Extended Bose–Hubbard model on the simple cubic lattice at fixed chemical potential: moment bootstrap

Each site of the infinite simple cubic lattice holds any number of bosons, n = b†b. A site has 6 neighbours.
H = −Σ_⟨ij⟩ (b_i†b_j + h.c.) + (2/3) Σ_⟨ij⟩ n_i n_j + 3 Σ n_i(n_i − 1) − (5/2) Σ n_i.
Bound e, the lowest energy per site over all particle numbers.

Bounds and proved ranges are rounded outwards (lower ends down, upper ends up). Gaps come from the rounded bounds.

For a first lower bound, dropping (b_i − b_j)†(b_i − b_j) ≥ 0 and n_i n_j ≥ 0 from every bond leaves 3n(n − 1) − (17/2)n on each site. For n = 0, 1, 2, … this convex function starts 0, −17/2, −11, −15/2, 2, so e ≥ −11.

Trial states give the upper bounds −4.263 from a mean-field product with ⟨n⟩ = 0.98 and |⟨b⟩| = 0.95; −4.310 from a product of clusters of 4 sites.

The bootstrap works with the moments of a large periodic lattice's ground state, which stays a ground state when averaged over the space group, complex conjugation and the global phase. Let 1 be a neighbour of site 0, and average over the choices. Then
e = −(5/2)⟨n⟩ + 3⟨b†²b²⟩ − 6⟨b₀†b₁⟩ + 2⟨n₀n₁⟩.
Minimizing this under constraints that the ground state obeys gives a lower bound. For any operators O, the matrix ⟨O†O′⟩ is positive (positivity), and ⟨[H, O]⟩ = 0 (stationarity). As no O can lower the energy, the matrix G(O, O′) = ½⟨O†[H, O′] + O′†[H, O]⟩ is positive too (stability). For example,
G(b, b) = (5/2)⟨n⟩ − 6⟨b†²b²⟩ + 6⟨b₀†b₁⟩ − 4⟨n₀n₁⟩
G(b†, b†) = −5/2 + (27/2)⟨n⟩ + 6⟨b†²b²⟩ − 6⟨b₀†b₁⟩ + 4⟨n₀n₁⟩
G(n, n) = 6⟨b₀†b₁⟩
G(b², b²) = −⟨b†²b²⟩ − 12⟨b†³b³⟩ + 12⟨b₀†²b₀b₁⟩ − 8⟨b₀†²b₁†b₀²b₁⟩
G(b†b², b†b²) = −(7/2)⟨b†²b²⟩ − (31/2)⟨b†³b³⟩ − 6⟨b†⁴b⁴⟩ + 12⟨b₀†²b₀b₁⟩ − 4⟨b₀†²b₁†b₀²b₁⟩ + 6⟨b₀†³b₀²b₁⟩ − 4⟨b₀†³b₁†b₀³b₁⟩
G(b†², b†²) = 2 + 92⟨n⟩ + 73⟨b†²b²⟩ + 12⟨b†³b³⟩ − 24⟨b₀†b₁⟩ + 32⟨n₀n₁⟩ − 12⟨b₀†²b₀b₁⟩ + 8⟨b₀†²b₁†b₀²b₁⟩
G(b, b†b²) = −(7/2)⟨b†²b²⟩ − 6⟨b†³b³⟩ + 6⟨b₀†²b₀b₁⟩ − 4⟨b₀†²b₁†b₀²b₁⟩

The first rung is positivity for the operators 1, b₀², b₀³, and b, b† and n on site 0 and its 6 neighbours. Later rungs add stationarity and stability, which grow with the moments in use, and these groups of operators with their adjoints (not counting any that the first rung has):
hops (12 operators): b_i†b_j, n_j on bonds at site 0
far (36 operators): b within two steps
cubics (62 operators): b_i, n_i b_i, n_i b_j, b_i†b_j² on the hops' bonds
pairs (25 operators): b_i², b_i b_j there
quartics (37 operators): b_i†²b_i², b_i†²b_i b_j, n_i n_j there
integers: ⟨O†(n₀ − m)(n₀ − m − 1)O′⟩ is positive, for m = 0…3 and O of degree 2 or less
Each dual certificate is checked in interval arithmetic. Its residual is controlled by a priori bounds ⟨b†ᵏbᵏ⟩ ≤ 2.5, 3.5, 4.5, 7.2, … for k = 1, 2, …, which follow from G(bᵏ, bᵏ) ≥ 0.

Each row keeps the earlier constraints. Where there was a choice, the first column shows the gap that each candidate would leave, and the best was taken. Gaps to −4.310 are relative to the size of the best trial state's hopping energy, which is 5.44.
gap if added | added | moments | largest matrix | e ≥ | gap | seconds (other candidates excluded)
– | first rung | 9 | 8 | −6.613 | 42% | 0.02
– | stationarity and stability | 23 | 8 | −6.613 | 42% | 0.02
hops 11%, far 42%, cubics 16%, pairs 42%, quartics 40%, integers 41% | hops | 77 | 20 | −4.894 | 11% | 0.05
far 11%, cubics 7.8%, pairs 8.9%, quartics 7.7%, integers 11% | quartics | 175 | 57 | −4.731 | 7.7% | 0.2
far 7.7%, cubics 6.9%, pairs 7.7%, integers 7.4% | cubics | 511 | 57 | −4.687 | 6.9% | 1
far 5.4%, pairs 6.9%, integers 6.9% | far | 774 | 57 | −4.602 | 5.4% | 4
pairs 5.4%, integers 5.3% | integers | 774 | 57 | −4.601 | 5.3% | 4
– | pairs | 774 | 57 | −4.597 | 5.3% | 4
The last rung has 43 stationarity equations. Its gap is 9.0% without stability, 7.8% without hops, 7.3% without cubics, 6.9% without far, 6.2% without quartics, 5.4% without integers and still 5.3% without pairs or without stationarity.

Some optimal moments of the first and last rungs follow. They are uncertified, and quantities at an optimum use their unrounded values. Extremizing a moment on the last rung, with the energy held below the best trial state's, proves a range for it. A dash marks a first-rung moment that isn't in e.
moment | first rung | last rung | proved range
⟨n⟩ | 1.15 | 1.00 | 0.91 to 1.07
⟨b†²b²⟩ | 0.17 | 0.56 | 0.41 to 0.67
⟨b₀†b₁⟩ | 1.15 | 0.93 | 0.79 to 0.98
⟨n₀n₁⟩ | 1.32 | 0.91 | 0.73 to 1.05
⟨b†³b³⟩ | – | 0.19 | 0.08 to 0.26
At the last optimum, G(b, b†b²)² ≤ G(b, b) G(b†b², b†b²) reads 0.850² ≤ 1.10 × 2.38. The bounds leave open whether the density is exactly 1. In all, −4.597 ≤ e ≤ −4.310. Fitted to the last rung's moments, the operator A ≈ b₀ + 0.2n₀b₀ − 0.25 Σ_j b_j + 0.039n₀ Σ_j b_j + 0.03 Σ_j n_j b_j has ⟨A†A⟩ = 0.00018 before rounding, against 1.0 for its first term alone, so its square is a nearly tight constraint.

With stationarity, stability, hops, quartics and cubics added, at other chemical potentials:
coefficient of Σ n | e ≥ | trial state's e | ⟨n⟩
1/2 | −2.14 | −1.85 | 0.53 to 0.77
−1 | −3.30 | −2.95 | 0.70 to 0.93
−4 | −6.32 | −5.90 | 1.02 to 1.24
−11/2 | −8.18 | −7.73 | 1.18 to 1.40